Is there a complete gap above band 2 of a rectangular lattice with plane group p2mg?

An atom in the infinite continuum has H = −∇² + V with

V = −4 cos y + 4 sin x sin 2y.

The coordinates are the phases bᵢ·r of the cell's reciprocal basis, so ∇² = ∂x² + 2∂y², with energies in units of ħ²b₁²/2m. Reciprocal vectors G = (h, j) have integer entries, and |G|² = h² + 2j². Bound Δ = min E₃(k) − max E₂(k), over the whole Brillouin zone of the primitive cell.

Bounds are rounded outwards (lower ones down, upper ones up), and squared distances are rounded up. Percentages and bounds on Δ come from the printed numbers, unless marked “before rounding” or “by slope”.

Term by term V ≥ −(4×1 + 4×1) = −8, and subdividing the cell proves V ≥ v = −7.05. Treated as separate oscillators (uncertified), the wells give Δ ≈ 2.8.

well at (in units of π) | per primitive cell | V | curvatures κ | quanta √(2κ) | lowest level
(3/2, 0.20) | 2 | −7.04 | 3.82, 37.0 | 2.76, 8.60 | −1.36
(1/2, 0.68) | 2 | −1.48 | 3.63, 24.7 | 2.69, 7.03 | 3.38

Symmetry and time reversal leave 1/4 of the zone, a quadrilateral with corners Γ = (0, 0), X = (1/2, 0), Y = (0, 1/2) and S = (1/2, 1/2), where |k|² ≤ 3/4. Plane waves up to a cutoff give upper bounds. On the rest H(k) ≥ d(G) = (|G| − |k|max)² − 7.05. If every d exceeds −0.4, subtracting Σ V|G⟩⟨G|V/(d + 0.4) over them (Schur) gives a lower matrix, whose levels below −0.4 are lower bounds at every k. Where a coarse search puts the edges, the two matrices give:

G² up to | waves | least d | E₂ at Y | E₃ at Γ
4 | 11 | (√6 − 0.866)² − 7.05 ≈ −4.5 | ≤ −1.057, no lower bound | ≤ −0.999, no lower bound
11 | 27 | (√12 − 0.866)² − 7.05 ≈ −0.3 | [−74.444, −1.796] | [−34.535, −1.188]
22 | 51 | (√24 − 0.866)² − 7.05 ≈ 9.2 | [−2.065, −2.035] | [−1.3528, −1.3487]
44 | 101 | (√48 − 0.866)² − 7.05 ≈ 29.7 | [−2.0538, −2.0522] | [−1.35085, −1.35073]
81 | 183 | (√82 − 0.866)² − 7.05 ≈ 60.0 | [−2.053346, −2.053344] | [−1.350806, −1.350805]

With 183 waves, the symmetry points and corners show that Δ ≤ −1.35 + 2.054 = 0.704:

k | levels for V = 0 | lower bands, roughly | E₂ | E₃
Γ | 0, 1 (×2) | −2.69 | [−2.057, −2.056] | [−1.351, −1.350]
X | 1/4 (×2), 9/4 (×6) | −2.48 | [−2.478, −2.477] | [−0.488, −0.487]
Y | 1/2 (×2), 3/2 (×4) | −2.69 | [−2.054, −2.053] | [−1.342, −1.341]
S | 3/4 (×4) | −2.47 | [−2.472, −2.471] | [−0.486, −0.485]

In between, use that H(k) − |k|² is affine in k. Cut the domain into six cells and freeze the two lowest states of each centre. Their top Ritz value is at least E₂ and convex in k, so the corners prove E₂ ≤ −1.896:

corners | top Ritz value there
Γ, (0, 1/4), (1/4, 1/4) | −1.967, −2.009, −2.139
Γ, X, (1/4, 1/4) | −1.896, −2.413, −2.174
(0, 1/4), Y, (1/4, 1/4) | −2.009, −1.963, −2.138
(1/4, 1/4), Y, (1/4, 1/2) | −2.158, −1.947, −2.201
(1/4, 1/4), (1/4, 1/2), S | −2.168, −2.208, −2.436
(1/4, 1/4), X, S | −2.214, −2.338, −2.328

For E₃, cut the domain afresh, and in each cell add to the lower matrix a large multiple of the projector on the centre's two lowest states. That has rank two, so the least eigenvalue μ is still at most E₃. For any point c, μ − |k − c|² is concave in k, so its least value at the corners bounds the whole cell. With rounded entries this gives E₃ ≥ −1.486:

corners | μ there | c | squared distance to c | least difference
Γ, (0, 1/4), (1/4, 1/4) | −1.382, −1.377, −1.136 | (0, 0.12) | 0.029, 0.034, 0.097 | −1.411
Γ, (1/4, 0), (1/4, 1/4) | −1.442, −1.076, −1.073 | Γ | 0, 0.063, 0.188 | −1.442
(0, 1/4), Y, (1/4, 1/4) | −1.377, −1.373, −1.137 | (0, 0.37) | 0.029, 0.034, 0.092 | −1.407
(1/4, 0), X, (1/4, 1/4) | −1.069, −0.505, −1.067 | (0.25, 0.12) | 0.029, 0.092, 0.034 | −1.101
(1/4, 1/4), Y, S | −1.062, −1.486, −0.534 | Y | 0.188, 0, 0.250 | −1.486
(1/4, 1/4), X, S | −1.075, −0.509, −0.509 | (1/4, 1/4) | 0, 0.188, 0.188 | −1.075

Conversely, E₂ ≥ −2.053346 at Y and E₃ ≤ −1.350805 at Γ, so Δ ≤ 0.702541. The slack is the distance to that, as a share of its size. Now bisect the worst cell repeatedly, each half keeping its parent's bound if that is better. Here the corner values and distances aren't rounded. For comparison, the last column uses only that √(E + 7.05) has slope at most 1 in k, with at least as many cells.

cells | max E₂ ≤ | min E₃ ≥ | Δ ≥ | slack | time | Δ ≥, by slope
2 + 2 | −1.736 | −1.562 | 0.174 | 75% | 37 ms | −3.688
6 + 6 | −1.896 | −1.486 | 0.410 | 42% | 0.1 s | −1.538
24 + 24 | −2.033 | −1.365 | 0.668 | 4.9% | 0.6 s | −0.429
100 + 100 | −2.05270 | −1.35087 | 0.70183 | 0.10% | 2.5 s | 0.237
400 + 100 | −2.053344 | −1.350861 | 0.702483 | 0.0083% | 5.0 s | 0.527

So 0.702483 ≤ Δ ≤ 0.702541, and the gap is complete. Before rounding, the cutoff's uncertainty in the two levels behind the upper bound makes up 2.9% of this interval. Discarding the cells whose bounds rule them out puts the maximum within 0.14 of Y and the minimum within 0.067 of Γ, up to symmetry, so the gap is indirect. The oscillator estimate is about 4.0 times the gap.

The same proof at other depths gives:

V scaled by | max E₂ | min E₃ | Δ
0.25 | [0.811, 0.813] | [0.760, 0.761] | [−0.053, −0.050]
0.5 | [0.008, 0.010] | [0.191, 0.192] | [0.181, 0.184]
0.75 | [−0.975, −0.973] | [−0.536, −0.535] | [0.437, 0.440]
1 | [−2.053346, −2.053344] | [−1.350861, −1.350805] | [0.702483, 0.702541]

The gap opens between 0.25 and 0.5 times this depth.